Raising a 2-RDM bound without knowing the answer: 7 electrons in 8 orbitals of the nitrate radical with its N–O4 bond stretched to 1.70 Å

The nitrate radical (NO₃, SMILES O=[N+]([O-])[O], with its heavy atoms numbered from the left), with its N–O4 bond stretched from 1.22 to 1.70 Å. It lies in the yz plane. Bond lengths in Å: O1–N, N–O3 1.22. We keep 7 electrons in 8 localized ROHF/cc-pVDZ orbitals of the doublet, and freeze the other 24. Filled in the mean field: 1 = σ(N–O4), 2 = px(O4), 3 = πx(O1–N). Half filled: 4 = py(O4). Empty: 5 = πx*(O1–N–O3), 6 = σ*(N–O4), 7 = outer px(O4), 8 = outer p(O4). Outer orbitals lie beyond the valence shells.

H = Σ h_pq E_pq + ½ Σ (pq|rs)(E_pq E_rs − δ_qr E_ps), where E_pq = a_p†a_q + b_p†b_q, and a and b annihilate up and down electrons. Our bounds are for this finite model, defined by these rounded integrals, with h_pq = h_qp, (pq|rs) = (qp|rs) = (rs|pq) and all others zero. Repulsion integrals under 12 were replaced by their mean field. All energies are in millihartree.
h11 = −3758, h22 = −3611, h33 = −2620, h44 = −3645, h55 = −2357, h66 = −3177, h77 = −2019, h88 = −1845, h16 = 290, h18 = −421, h23 = −27, h25 = −63, h27 = 582, h35 = 148, h48 = 2, h57 = 74, h68 = 429
(11|11) = 665, (11|22) = 528, (11|33) = 343, (11|44) = 532, (11|55) = 423, (11|66) = 601, (11|77) = 460, (11|88) = 488, (22|22) = 792, (22|33) = 226, (22|44) = 728, (22|55) = 259, (22|66) = 526, (22|77) = 641, (22|88) = 581, (33|33) = 628, (33|44) = 226, (33|55) = 488, (33|66) = 356, (33|77) = 226, (33|88) = 232, (44|44) = 825, (44|55) = 257, (44|66) = 533, (44|77) = 599, (44|88) = 589, (55|55) = 548, (55|66) = 426, (55|77) = 258, (55|88) = 265, (66|66) = 588, (66|77) = 455, (66|88) = 486, (77|77) = 561, (77|88) = 505, (88|88) = 546
(12|12) = 24, (14|14) = 22, (15|15) = 23, (16|16) = 197, (18|18) = 63, (24|24) = 40, (26|26) = 23, (27|27) = 151, (28|28) = 20, (35|35) = 137, (46|46) = 24, (47|47) = 17, (48|48) = 17, (56|56) = 18, (68|68) = 92, (78|78) = 25
(11|16) = 27, (11|18) = 91, (11|27) = −92, (11|35) = −83, (11|68) = −62, (22|16) = −173, (22|18) = 96, (22|25) = 57, (22|27) = −210, (22|35) = −33, (22|57) = −37, (22|68) = −135, (33|16) = 89, (33|18) = 18, (33|25) = −23, (33|35) = 101, (33|57) = 19, (33|68) = 12, (44|16) = −181, (44|18) = 102, (44|25) = 51, (44|27) = −195, (44|35) = −30, (44|57) = −34, (44|68) = −142, (55|16) = 128, (55|18) = 33, (55|25) = −25, (55|35) = −46, (55|37) = −16, (55|57) = 27, (55|68) = 20, (66|18) = 104, (66|25) = 12, (66|27) = −114, (66|35) = −67, (66|68) = −70, (77|16) = −120, (77|18) = 69, (77|25) = 41, (77|27) = −144, (77|35) = −33, (77|57) = −27, (77|68) = −99, (88|16) = −124, (88|18) = 78, (88|25) = 33, (88|27) = −127, (88|35) = −35, (88|57) = −22, (88|68) = −98
(12|26) = −21, (12|78) = −19, (13|15) = −13, (14|46) = −22, (15|56) = 18, (16|18) = −29, (16|25) = −32, (16|27) = 81, (16|35) = −40, (16|57) = 25, (16|68) = 97, (18|27) = −67, (18|35) = −13, (18|68) = −56, (24|47) = −13, (25|27) = −25, (25|68) = −17, (26|78) = 16, (27|57) = 19, (27|68) = 83, (57|68) = 16

We want a good lower bound on the energy E of the lowest doublet, and will compare with a trial state only at the end. The variational 2-RDM (two-electron reduced density matrix) lower bound, or bootstrap, is a semidefinite program. Its unknowns are the one- and two-body moments (expectation values), and it minimizes ⟨H⟩ under conditions that the true state meets. The moments that it finds, the minimizer, need not be those of any state. They can be taken real, and averaged over spin rotations and the changes of orbitals' signs that leave H unchanged. For an open shell, averaging over rotations makes the program smaller but the bound weaker. We start with the sum rules ⟨N⟩ = 7, ⟨E_pq N⟩ = 7⟨E_pq⟩ and ⟨S²⟩ = ¾, and with ⟨O†O⟩ ≥ 0 for every O that removes two electrons (the P condition), adds two (Q) or moves one (G). At each step we try further conditions, going on to larger ones, up to a limit, if none gains much. We shortlist them by their results, and from that list keep the cheapest that gains at least half as much as the best.

For orbital 1, say, α1 = a1†a1, β1 = b1†b1, α1′ = 1 − α1, n1 = E11, m1 = 2 − n1, q1 = n1 − 1, S1 is its spin, and z1, s1 and d1 project on zero, single and double occupation. Numbers are computed in floating point unless they are called proved. Proved bounds are rounded outwards. Unproved energies and gains can be off by 1 in their last digit, as we round them so that they add up. Working uses the printed numbers, an expectation value given without working uses the unrounded moments, and a 0 may be a small number rounded.

Step 1. P, Q and G give −14390.344. We show a few of the moments, rounded, in units of 10⁻⁴.
moment | meaning | minimizer
n6 | electrons in σ*(N–O4) | 825
m1 | holes in σ(N–O4) | 766
m2 | holes in px(O4) | 760
m1n6 | holes in σ(N–O4) times electrons in σ*(N–O4) | 1428
m3n5 | holes in πx(O1–N) times electrons in πx*(O1–N–O3) | 1202
m3n6 | holes in πx(O1–N) times electrons in σ*(N–O4) | 722
S2·S5 | spin correlation of px(O4) and πx*(O1–N–O3) | −111
S1·S4 | spin correlation of σ(N–O4) and py(O4) | −93
S1·S6 | spin correlation of σ(N–O4) and σ*(N–O4) | −69
E61² | a pair from σ(N–O4) to σ*(N–O4) | −3154
E53² | a pair from πx(O1–N) to πx*(O1–N–O3) | −3151
E61E52 | electrons from σ(N–O4) to σ*(N–O4) and from px(O4) to πx*(O1–N–O3) | 1792

Erdahl's T1 condition is ⟨O†O + OO†⟩ ≥ 0 for any sum O of products of three annihilators. The three-body terms cancel. T2 is like T1, but for products of a creator followed by two annihilators. The negative eigenvalues of the whole T1 matrix, over spin orbitals, add up to −3268 in those units, with most weight on products of the orbitals 356 (11%), 146 (7%), 156 (5%) and 125 (4%). Those of T2 add up to −16182, led by 1†36 (4%), 6†16 (4%), 1†35 (4%) and 1†16 (3%).

To find the numbered tests, we scan thousands of simple inequalities at the minimizer, and pick a few that it breaks, favouring short ones with a large estimated gain.

(1) This tests the amplitude for moving an electron from σ(N–O4) to σ*(N–O4) with the T2 operators u = b1†a1a6, v = b8†a6a8 and w = b4†a1a4, writing (u,v) for ⟨u†v + vu†⟩.
(u,u) = ⟨α1β1′α6 + α1′β1α6′⟩ = ⟨½ m1 − z1 + ⅔ S1·S6⟩ = ½(766) − 295 + ⅔(−69) = 42
(v,v) = ⟨α6α8β8′ + α6′α8′β8⟩ = ⟨½ n8 − d8 + ⅔ S6·S8⟩ = ½(43) − 15 + ⅔(1) ≈ 7.2
(w,w) = ⟨α1α4β4′ + α1′α4′β4⟩ = ⟨½ s4 + ⅔ S1·S4⟩ = ½(9549) + ⅔(−93) = 4712.5
(u,v) = ⟨a1†b8†b1a8⟩ = ⟨−⅔ S1·S8⟩ = −⅔(−21) = 14
(u,w) = ⟨−a6†b4†b1a4⟩ = ⟨−⅙ E61 − ⅙ E61q4 − ⅓ E41E64⟩ = −⅙(−474) − ⅙(−49) − ⅓(2217) ≈ −652
(v,w) = 0
For O = 8u − 3v + w, (O,O) = 64(42) + 9(7.2) + 4712.5 − 48(14) + 16(−652) − 6(0) ≈ −3639, which is impossible.

(2) An odd number of electrons in σ(N–O4), σ*(N–O4) and outer p(O4) leaves a net spin. With Y = m1 − n6 − n8 + 1 and T = S1 + S6 + S8, Y + 2Tz is odd, so its square is at least 1, and averaging over rotations gives 3Y² + 4T² ≥ 3.
⟨Y²⟩ = ⟨1 + 3 m1 − n6 − n8 + 2 z1 + 2 d6 + 2 d8 − 2 m1n6 − 2 m1n8 + 2 n6n8⟩ = 10000 + 3(766) − 825 − 43 + 2(295) + 2(365) + 2(15) − 2(1428) − 2(58) + 2(31) = 9870
⟨T²⟩ = ⟨¾ s1 + ¾ s6 + ¾ s8 + 2 S1·S6 + 2 S1·S8 + 2 S6·S8⟩ = ¾(177) + ¾(95) + ¾(14) + 2(−69) + 2(−21) + 2(1) = 36.5
⟨3Y² + 4T² − 3⟩ = 3(9870) + 4(36.5) − 30000 = −244, which is impossible.

T2′ extends T2 by letting each of its two squares add its own single annihilators, on any of the same orbitals, to O. Braces limit O to some orbitals. Three sets in braces give the orbitals for each of O's three factors. Doublet or quartet limits O to that spin. We can ask that a few orbitals have a positive reduced density matrix, with only the electron numbers and spins that the other orbitals can complete. Its higher moments are new unknowns, shared with any other condition on those orbitals.
A condition's cost is its number of Lagrange multipliers: one for an equation or inequality, and r(r + 1)/2 for each spin block with r rows, which makes 6304 for P, Q and G. Its least eigenvalue is that of its matrix at the current minimizer, in the moments' units, with a row for each distinct product of operators. Its gain is the rise in the bound when we add it and solve again. A density matrix has a row for each allowed state. Higher moments are chosen to make the least eigenvalue as large as possible, even where kept conditions share them.
To search for good orbitals for a type of condition, we estimate the gains of many choices, solve with up to three of the most promising, and list the best. Other candidates may just take the orbitals of a numbered test. In all we solve with 13 conditions, and list 8.
condition | cost | least eigenvalue | gain
(1) alone | 1 | – | 0.952
(2) for every choice of orbitals | 56 | – | 0.379
T2′ on {1,8} | 81 | −7.9 | 0.122
density matrix of {1,6,8} | 105 | −0.97 | 0.725
quartet T1 on {1,2,4,5,6,8} | 210 | −12 | 0.376
density matrix of {1,4,6,8} | 944 | −3.4 | 4.893
T2′ on {1,6}†{3,4}{1,2,5,6} | 1126 | −173 | 2.647
T1 on {1,5}{2,3,5,6}{1,2,5,6,8} | 1171 | −81 | 2.293
We keep the density matrix of {1,4,6,8}, and the bound rises to −14385.451.

Step 2. From here on we mostly pick moments that have changed a lot, or that a test below depends on.
moment | meaning | last minimizer | minimizer
q4 | excess electrons in py(O4) | 434 | 737
s4 | py(O4) singly occupied | 9549 | 9221
S2·S5 | spin correlation of px(O4) and πx*(O1–N–O3) | −111 | −158
E52 | an electron from px(O4) to πx*(O1–N–O3) | −965 | −994
E52E35 | electrons from px(O4) to πx*(O1–N–O3) and from πx*(O1–N–O3) to πx(O1–N) | 119 | 128

The negative eigenvalues of T1 add up to −2507, led by 356 (12%), 125 (7%), 156 (7%) and 235 (6%). Those of T2 add up to −12585, led by 1†35 (4%), 1†36 (4%), 3†12 (4%) and 2†36 (3%).

(3) This tests the amplitude for moving an electron from px(O4) to πx(O1–N) with the T2 operators u = b5†a2a5 and v = b5†a3a5.
(u,u) = ⟨α2α5β5′ + α2′α5′β5⟩ = ⟨½ n5 − d5 + ⅔ S2·S5⟩ = ½(738) − 285 + ⅔(−158) ≈ −21.3, which is already impossible
(v,v) = ⟨α3α5β5′ + α3′α5′β5⟩ = ⟨½ n5 − d5 + ⅔ S3·S5⟩ = ½(738) − 285 + ⅔(−52) ≈ 49
(u,v) = ⟨a3†a2α5 − a3†a2β5⟩ = ⟨−⅙ E32n5 − ⅓ E52E35⟩ = −⅙(54) − ⅓(128) ≈ −52
For O = u + v, (O,O) = −21.3 + 49 + 2(−52) ≈ −76, which is impossible.

(4) W = S2·S5 − S1·S5 vanishes unless πx*(O1–N–O3) has an unpaired electron. If only orbital 2 has one too, W ≥ −¾, and if only 1 has, W ≥ −¼. If both have, W is 0 in the quartet and ±½√3 in the doublets. So, rounding down, W ≥ −⅞ s5.
⟨⅞ s5 + S2·S5 − S1·S5⟩ = ⅞(169) + (−158) − 34 ≈ −44, which is impossible.

We solve with 15 conditions, and list 10.
condition | cost | least eigenvalue | gain
(3) alone | 1 | – | 0.227
(3) with any coefficients | 3 | −48 | 0.245
density matrix of {1,2,5} | 105 | −3.6 | 0.161
(4) for every choice of orbitals | 336 | – | 0.057
T2′ on {1,4,6}†{3}{2,3,5} | 399 | −58 | 1.017
T2′ on {2,3,5} | 606 | −173 | 0.995
quartet T1 on {1,2,3,5,6,7,8} | 630 | −35 | 0.516
density matrix of {1,2,3,5} | 944 | −5.4 | 2.599
T2′ on {1,6}†{3,4}{1,2,5,6} | 1126 | −49 | 0.641
T1 on {1,2,3,5}{1,2,3,5}{3,5,6,7} | 1411 | −124 | 2.824
We keep the density matrix of {1,2,3,5}, and the bound rises to −14382.852.

Step 3.
moment | meaning | last minimizer | minimizer
q4 | excess electrons in py(O4) | 737 | 332
s4 | py(O4) singly occupied | 9221 | 9627
q4n5 | excess electrons in py(O4) times electrons in πx*(O1–N–O3) | 542 | −42
E21E65 | electrons from σ(N–O4) to px(O4) and from πx*(O1–N–O3) to σ*(N–O4) | 278 | 167
E71E62 | electrons from σ(N–O4) to outer px(O4) and from px(O4) to σ*(N–O4) | 565 | 538

The negative eigenvalues of T1 add up to −1366, led by 345 (11%), 356 (9%), 237 (9%) and 357 (8%). Those of T2 add up to −4862, led by 3†34 (5%), 4†35 (5%), 2†16 (3%) and 5†15 (3%).

(5) X = m2 − q4 − n7, or 3 less the electrons in px(O4), py(O4) and outer px(O4), takes integer values, so X² ≥ X.
⟨X⟩ = ⟨m2 − q4 − n7⟩ = 610 − 332 − 141 = 137
⟨X²⟩ = ⟨1 + m2 + n7 + 2 z2 − s4 + 2 d7 − 2 m2q4 − 2 m2n7 + 2 q4n7⟩ = 10000 + 610 + 141 + 2(74) − 9627 + 2(51) − 2(384) − 2(230) + 2(−32) = 82
⟨½X(X − 1)⟩ = ½(82) − ½(137) = −27.5, which is impossible.

A triangle inequality says that the probabilities of an occupation pattern on three spin orbitals and of its opposite have a nonnegative sum.
We solve with 18 conditions, and list 12.
condition | cost | least eigenvalue | gain
(5) alone | 1 | – | 0.126
density matrix of {2,4,7} | 105 | −3.5 | 1.103
T2′ on {1,6,7} | 606 | −14 | 0.102
density matrix of {2,3,5,7} | 944 | −0.72 | 0.672
all triangle inequalities | 1120 | −43 | 0.110
T1 on {1,2,3,5}{1,2,3,5}{3,5,6,7} | 1411 | −52 | 0.949
quartet T1 | 1596 | −22 | 0.184
quartet T2 on {3,5,6,7}†{1,3,5,6,7}{2,3,5,6,7} | 1830 | −30 | 0.333
T1 on {1,2,4,6,7,8} | 2695 | −42 | 0.726
T2′ on {1,2,6,7} | 2928 | −35 | 0.339
quartet T2 on {2,3,5,7}†{1,3,5,6,7,8}{2,3,5,6,7,8} | 3570 | −34 | 0.493
T1 on {1,2,4,5,6,7,8} | 6958 | −48 | 1.049
We keep the density matrix of {2,4,7}, and the bound rises to −14381.749.

Step 4.
moment | meaning | last minimizer | minimizer
m2 | holes in px(O4) | 610 | 450
n5 | electrons in πx*(O1–N–O3) | 706 | 698
s4 | py(O4) singly occupied | 9627 | 9766
S3·S4 | spin correlation of πx(O1–N) and py(O4) | 111 | 115
E75 | an electron from πx*(O1–N–O3) to outer px(O4) | −86 | −91

The negative eigenvalues of T1 add up to −1297, led by 345 (15%), 237 (9%), 357 (7%) and 356 (7%). Those of T2 add up to −4652, led by 3†34 (6%), 4†35 (5%), 5†15 (3%) and 5†56 (3%).

(6) An odd number of electrons in px(O4), πx*(O1–N–O3) and outer px(O4) leaves a net spin. With Y = m2 + 2 m3 − n5 − n7 − 1 and T = S2 + S5 + S7, Y + 2Tz is odd, so 3Y² + 4T² ≥ 3.
⟨Y²⟩ = ⟨1 − m2 + 3 n5 + 3 n7 + 2 z2 + 8 z3 + 2 d5 + 2 d7 + 4 m2m3 − 2 m2n5 − 2 m2n7 − 4 m3n5 − 4 m3n7 + 2 n5n7⟩ = 10000 − 450 + 3(698) + 3(135) + 2(74) + 8(260) + 2(268) + 2(35) + 4(86) − 2(154) − 2(211) − 4(1130) − 4(140) + 2(82) = 9581
⟨T²⟩ = ⟨¾ s2 + ¾ s5 + ¾ s7 + 2 S2·S5 + 2 S2·S7 + 2 S5·S7⟩ = ¾(303) + ¾(163) + ¾(66) + 2(−68) + 2(−42) + 2(−27) = 125
⟨3Y² + 4T² − 3⟩ = 3(9581) + 4(125) − 30000 = −757, which is impossible.

(7) The spin of py(O4) can couple to πx(O1–N) only while that holds one electron, and S3·S4 is −¾ in a singlet and ¼ in a triplet. So S3·S4 ≤ ¼ s3.
⟨¼ s3 − S3·S4⟩ = ¼(105) − 115 ≈ −89, which is impossible.

We solve with 9 conditions, and list 7.
condition | cost | least eigenvalue | gain
(7) alone | 1 | – | 0.025
(6) alone | 1 | – | 0.122
density matrix of {3,4} | 15 | −44 | 0.060
density matrix of {1,2,4,6} | 944 | −0.43 | 0.508
density matrix of {2,3,5,7} | 944 | −0.69 | 0.659
quartet T1 | 1596 | −20 | 0.112
T2′ on {1,3,6}†{2,3,4,5}{2,3,5,7} | 3951 | −136 | 0.246
We keep the density matrix of {2,3,5,7}, and the bound rises to −14381.090.

We stop here, as the conditions' gains have become small next to their total so far.

How much is still missing? The bound has risen by 9.254, while the sum of T2's negative eigenvalues, in units of 10⁻³, has gone from −1618 to −366. But that sum can't see what T2 itself misses, so a small one doesn't mean a small gap. To know, we need an upper bound.
A configuration lists the number of electrons in each orbital. The upper bound comes from a trial state, here the lowest doublet eigenvector, at −14377.320. Its main configurations, with their weights rounded down, are 22210000 92.4%, 22012000 2.3%, 02210200 2.2%, 12210100 0.57%, 22111000 0.42%, 11210110 0.34%. So the gap was 13.024 and is now 3.770, with 71% of it closed.

These four additions cost 2937. Leaving out each addition in turn would lose 4.849, 1.391, 1.090 and 0.659. For comparison, P, Q and G would leave 6.709 with all of T1 at a cost of 15792, or 0.599 with all of T2′ at a cost of 164856.

For the member of the multiplet with Sz = S, which S₊ annihilates, instead of the average over rotations, P, Q and G alone would cost 18200 and leave an energy gap of 7.629.

For the conditions that we kept, the Lagrange multipliers write H as a constant plus terms with nonnegative expectation values (a sum-of-squares certificate, too long to print). Rounding them and the trial state, checking in exact arithmetic and rounding the result outwards proves −14381.091 ≤ E ≤ −14377.319.
Evaluating the certificate in the trial state shows where the remaining gap is, rounded so as to add up: 0.555 in P, 0.263 in Q, 2.102 in G, 0.404 in the density matrix of {1,4,6,8}, 0.192 in the density matrix of {1,2,3,5}, 0.185 in the density matrix of {2,4,7} and 0.069 in the density matrix of {2,3,5,7}.